Grand potential of free fermions on the body-centred cubic lattice at T = 1/2

The infinite body-centred cubic lattice has a site at each integer (r₁,r₂,r₃). Bonds join sites that differ by (1,0,0), (0,1,0), (0,0,1) or (1,1,1). Spinless fermions hop with the one-particle matrix h, whose elements are −1 on every bond, with site energies 2 measured from the chemical potential. With Boltzmann's constant 1, bound W = 1 − T ln 2 − Ω, where Ω is the grand potential per site.

Bounds are rounded outwards (lower ones down, upper ones up), and the gaps between them come from the printed numbers.

Over h's eigenvalues ε, Ω = ⟨ε⟩/2 − T⟨ln 2cosh(ε/2T)⟩. So W is the mean of g(x) = (1/2) ln cosh(√x) over the spectrum of x = h². As a sum of T ln(1 + x/ν²) over Matsubara frequencies ν, g has derivatives of alternating sign. The largest absolute row sum of h is 10, so x ≤ 100.

Summing the squares in a row of hᵏ gives the diagonal of h²ᵏ.
h²: 2² + 8×1² = 12; h⁴: 12² + 14×4² + 12×2² + 8×1² = 424; h⁶: 56² + 8×39² + 6×24² + 12×12² + 24×9² + 8×6² + 24×3² + 8×1² = 22944; h⁸: 424² + 8×248² + 6×240² + 12×144² + 8×88² + 24×72² + 6×36² + 48×24² + 24×16² + 8×8² + 12×6² + 24×4² + 8×1² = 1495512.

For k = 0, 1, …, the moments mₖ = ⟨xᵏ⟩ begin 1, 12, 424, 22944, 1495512, 107619232, 8231247424, 656180421888. The means of (100 − x)xᵏ begin 88, 776, 19456, 798888, 41931968, 2530675776.

A Gauss, Radau or Lobatto rule replaces the spectrum by a few weighted nodes with the same moments up to order K, fixing none, one or both ends of x's range as nodes. The others are the roots of a polynomial that is orthogonal under the weight which vanishes at those ends. The rule integrates a Hermite interpolant of g, whose remainder has one sign, so rules with a node at 0 give lower bounds and the others upper bounds.
K = 1: Lobatto gives (22/25) g(0) + (3/25) g(100), so W ≥ 0.558.
   Gauss gives g(12), so W ≤ 1.386.
K = 2: Radau gives (35/53) g(0) + (18/53) g(106/3), so W ≥ 0.891.
   Radau gives (968/1003) g(97/11) + (35/1003) g(100) ≈ 1.0997 + 0.1624, so W ≤ 1.263.
K = 3: Lobatto gives 0.5705 g(0) + 0.4131 g(2432/97) + 0.01643 g(100) ≈ 0 + 0.891 + 0.076, so W ≥ 0.967.
   Gauss, from the roots of 35x² − 2232x + 11944, gives 0.8826 g(5.896) + 0.117424 g(57.8750) ≈ 0.7691 + 0.4060, so W ≤ 1.176.
K = 4: Radau, from the roots of 2986x² − 256809x + 3364686, gives 0.4604 g(0) + 0.47825 g(16.125) + 0.06136 g(69.88) ≈ 0 + 0.7946 + 0.2352, so W ≥ 1.029.
   Radau, from the roots of 17343x² − 862567x + 3771893, gives 0.8330 g(4.845) + 0.15844 g(44.89) + 0.0085163 g(100) ≈ 0.633 + 0.476 + 0.040, so W ≤ 1.149.
K = 5: Lobatto, from the roots of x² − 70.406x + 735.73, gives 0.4019 g(0) + 0.50578 g(12.76) + 0.087167 g(57.64) + 0.0051979 g(100) ≈ 0 + 0.728 + 0.301 + 0.024, so W ≥ 1.053.
   Gauss, from the roots of 774521x³ − 87841684x² + 2226582063x − 7244720564, gives 0.7622 g(3.806) + 0.20304 g(31.44) + 0.034739 g(78.17) ≈ 0.487 + 0.499 + 0.142, so W ≤ 1.128.

Gaps are relative to the last row's midpoint, W ≈ 1.10, and some odd K are skipped.
K | W ≥ | W ≤ | gap/W
6 | 1.072 | 1.119 | 4.3%
7 | 1.081 | 1.112 | 2.8%
8 | 1.088 | 1.108 | 1.8%
10 | 1.0938 | 1.1025 | 0.79%
12 | 1.0962 | 1.1002 | 0.36%
14 | 1.0972 | 1.0991 | 0.17%
These rules and 14 exact moments took 0.1 s. The high-temperature series begins 3 − 53/3 + 3824/15 − 353107/70 ≈ −4804, with growing terms. Over a range of T, K = 8 gives:
T | W ≥ | W ≤
2 | 0.592181 | 0.592194
1 | 0.8680 | 0.8697
1/2 | 1.088 | 1.108
1/4 | 1.215 | 1.268
1/8 | 1.279 | 1.354

Now reverse the hopping's sign on the (0,1,0) bonds.
h²: 2² + 8×1² = 12; h⁴: 12² + 8×4² + 12×2² + 8×1² = 328; h⁶: 56² + 8×27² + 12×12² + 8×6² + 48×3² + 8×1² = 11424.
The moments become 1, 12, 328, 11424, 447192, 18834592, …, first differing at m₂. With the same K for both models, it takes K = 7 to prove that this lowers Ω, by W ≥ 1.1122 against the old bound to more digits, W ≤ 1.1111.